Temple's bound by hand for the lowest Pᵉ level of charges −1, −1, +4 with masses 3, 1, 27

Particles 1, 2 and 3 have charges −1, −1, +4 and masses 3, 1, 27, and move in continuous space. With ħ = 1,
H = p₁²/6 + p₂²/2 + p₃²/54 − 4/r₁ − 4/r₂ + 1/r₁₂,
where r₁ and r₂ are measured from particle 3 and p₃ = −p₁ − p₂.
The Pᵉ sector has L = 1 and even parity. It has no s orbitals, so its continuum starts at E∞ = −5.4, the 2p energy of the pair (1, 3), whose reduced mass is 2.7. Enclose its lowest level E₁ with a single exponential, relative to the binding energy B = E∞ − E₁.

Bounds are rounded outwards (lower ones down, upper ones up). Gaps and the final percentages come from the printed numbers.

Removing the recoil. Particle 3's kinetic energy and a share of particle 1's attraction form a hydrogenic problem, with no s wave in this sector, so p₃²/54 − 0.4/r₁ ≥ −27 × 0.4²/8. That leaves an atom with a fixed centre:
H ≥ H′ = p₁²/6 + p₂²/2 − 3.6/r₁ − 4/r₂ + 1/r₁₂ − 0.54

The next level. Removing the positive term 1/r₁₂ lowers the first levels to −7.4 (2p2p), −6.2888… (2p3p) and −5.9 (2p4p). On 2p2p and 2p3p, r₁₂ has the matrix D ≈ [1.346, −0.4205; −0.4205, 3.169], and by Cauchy–Schwarz 1/r₁₂ is at least the operator that is D⁻¹ on them and 0 elsewhere (Bazley's projection). Adding D⁻¹ to their energies gives [−6.6249, 0.1028; 0.1028, −5.9596], with eigenvalues −6.6404 and −5.9441. 2p4p and the higher states stay put, so, rounding down, E₂ ≥ −5.945. With no level in between, (H − E₁)(H + 5.945) ≥ 0, which is Temple's E₁ ≥ ⟨H⟩ − σ²/(−5.945 − ⟨H⟩) for a state with ⟨H⟩ < −5.945 and variance σ².

An uncorrelated function. Take φ = A exp(−5.4r₁ − 1.6r₂), with wⱼ = xⱼ + iyⱼ, A = w₁z₂ − z₁w₂ and θᵢ the angle at particle i:
Hφ/φ = −4541/675 − 92/(135r₂) + 1/r₁₂ − 0.32 cos θ₃.
Here ⟨1/r₂⟩ = 0.8, ⟨1/r₁₂⟩ ≈ 0.74515 and ⟨cos θ₃⟩ = 0, so ⟨H⟩ ≈ −6.727407 − 0.545185 + 0.745150 = −6.527442, which rounds up to −6.5274. Also ⟨1/r₁₂²⟩ ≈ 0.71335, ⟨1/r₂²⟩ = 64/75, ⟨1/(r₂r₁₂)⟩ ≈ 0.74586, ⟨cos² θ₃⟩ = 0.2 and ⟨cos θ₃/r₁₂⟩ ≈ 0.055461. The covariances of 1/r₂, 1/r₁₂ and cos θ₃ are
[0.2133, 0.1497, 0; 0.1497, 0.1581, 0.05546; 0, 0.05546, 0.2000].
Weighted by the coefficients in Hφ/φ, the diagonal gives 0.09906 + 0.15810 + 0.02048 and the cross terms −0.23953, so σ² ≈ 0.0381. Subtracting 0.0381/0.5824 gives −6.5929 ≤ E₁ ≤ −6.5274.

A correlated function. Take φ = A exp(−5.4r₁ − 1.6r₂ + 0.05r₁₂):
Hφ/φ ≈ −6.7290741 − 92/(135r₂) + 13/(15r₁₂) + 0.09 cos θ₁ + 0.08 cos θ₂ − 0.32 cos θ₃.
Here ⟨1/r₂⟩ ≈ 0.776629, ⟨1/r₁₂⟩ ≈ 0.722862, ⟨cos θ₁⟩ ≈ 0.276986, ⟨cos θ₂⟩ ≈ 0.934828 and ⟨cos θ₃⟩ ≈ −0.00865581, so ⟨H⟩ ≈ −6.7290741 − 0.5292583 + 0.6264804 + 0.0249287 + 0.0747862 + 0.0027699 = −6.5293672, which rounds up to −6.529367. The covariances of 1/r₂, 1/r₁₂, cos θ₁, cos θ₂ and cos θ₃ are
[0.20204, 0.14255, 0.052797, −0.029707, 2.7507e-4; 0.14255, 0.14890, −0.0070226, −0.023701, 0.052797; 0.052797, −0.0070226, 0.18604, −0.0087782, −0.17293; −0.029707, −0.023701, −0.0087782, 0.011671, −0.011003; 2.7507e-4, 0.052797, −0.17293, −0.011003, 0.19964].
Weighted by the coefficients in Hφ/φ, the diagonal gives 0.09383 + 0.11184 + 0.00151 + 0.00007 + 0.02044 and the cross terms −0.19477, so σ² ≈ 0.03292. Subtracting 0.03292/0.584367 gives −6.5858 ≤ E₁ ≤ −6.529367.

For scale, a separate calculation with 91 Hylleraas terms gives −6.5331574 ≤ E₁ ≤ −6.5331516, whose upper end gives B ≈ 1.13. These are several choices of exp(−αr₁ − βr₂ + γr₁₂), some tuned on a coarse grid:
choice | α, β, γ | E₁ ≤ | σ² | E₁ ≥ | gap/B
hydrogenic | 5.4, 27/14, 0 | −6.4535 | 0.184 | −6.816 | 0.32
tuned for ⟨H⟩ at γ = 0 | 5.4, 1.5, 0 | −6.52952 | 0.03734 | −6.5935 | 0.057
tuned for Temple at γ = 0 | 5.4, 1.6, 0 | −6.5274 | 0.0381 | −6.5929 | 0.058
tuned for ⟨H⟩ | 5.4, 1.5, 0 | −6.52952 | 0.03734 | −6.5935 | 0.057
tuned for Temple | 5.4, 1.6, 0.05 | −6.529367 | 0.03292 | −6.5858 | 0.050
exact cusps | 5.4, 27/14, 0.375 | −6.4970 | 0.201 | −6.862 | 0.32

One more term, ψ = (1 + t f) A exp(−5.4r₁ − 1.6r₂ + 0.05r₁₂), with t chosen for the lower bound:
f | t | E₁ ≤ | σ² | E₁ ≥ | gap/B
r₁₂² | −0.015 | −6.5272 | 0.0303 | −6.5793 | 0.046
r₁r₂ cos θ₃ | 0.05 | −6.5308 | 0.0240 | −6.5718 | 0.036
r₂² | 0.049 | −6.5231 | 0.03315 | −6.5805 | 0.051
The table leaves out f = r₁₂, (r₁ − r₂)², r₁r₂, r₁, r₂ and (r₁₂ − r₂), each of which removes under 3% of the lower bound's error. For f = r₁r₂ cos θ₃, in Lehmann's form, E₁ ≥ −5.945 + ‖(H + 5.945)ψ‖²/⟨ψ|H + 5.945|ψ⟩ ≈ −5.945 − (0.3744 − 0.2868t + 2.813t²)/(0.5844 + 0.05695t − 0.6166t²), which at t = 0.05 is at least −6.5718.

Measured from −6.5331516, that function's upper bound is 0.21% of B higher and its lower bound 3.4% lower, against 77% without repulsion. Bazley's small matrix itself gives E₁ ≥ −6.641, which is 9.5% lower.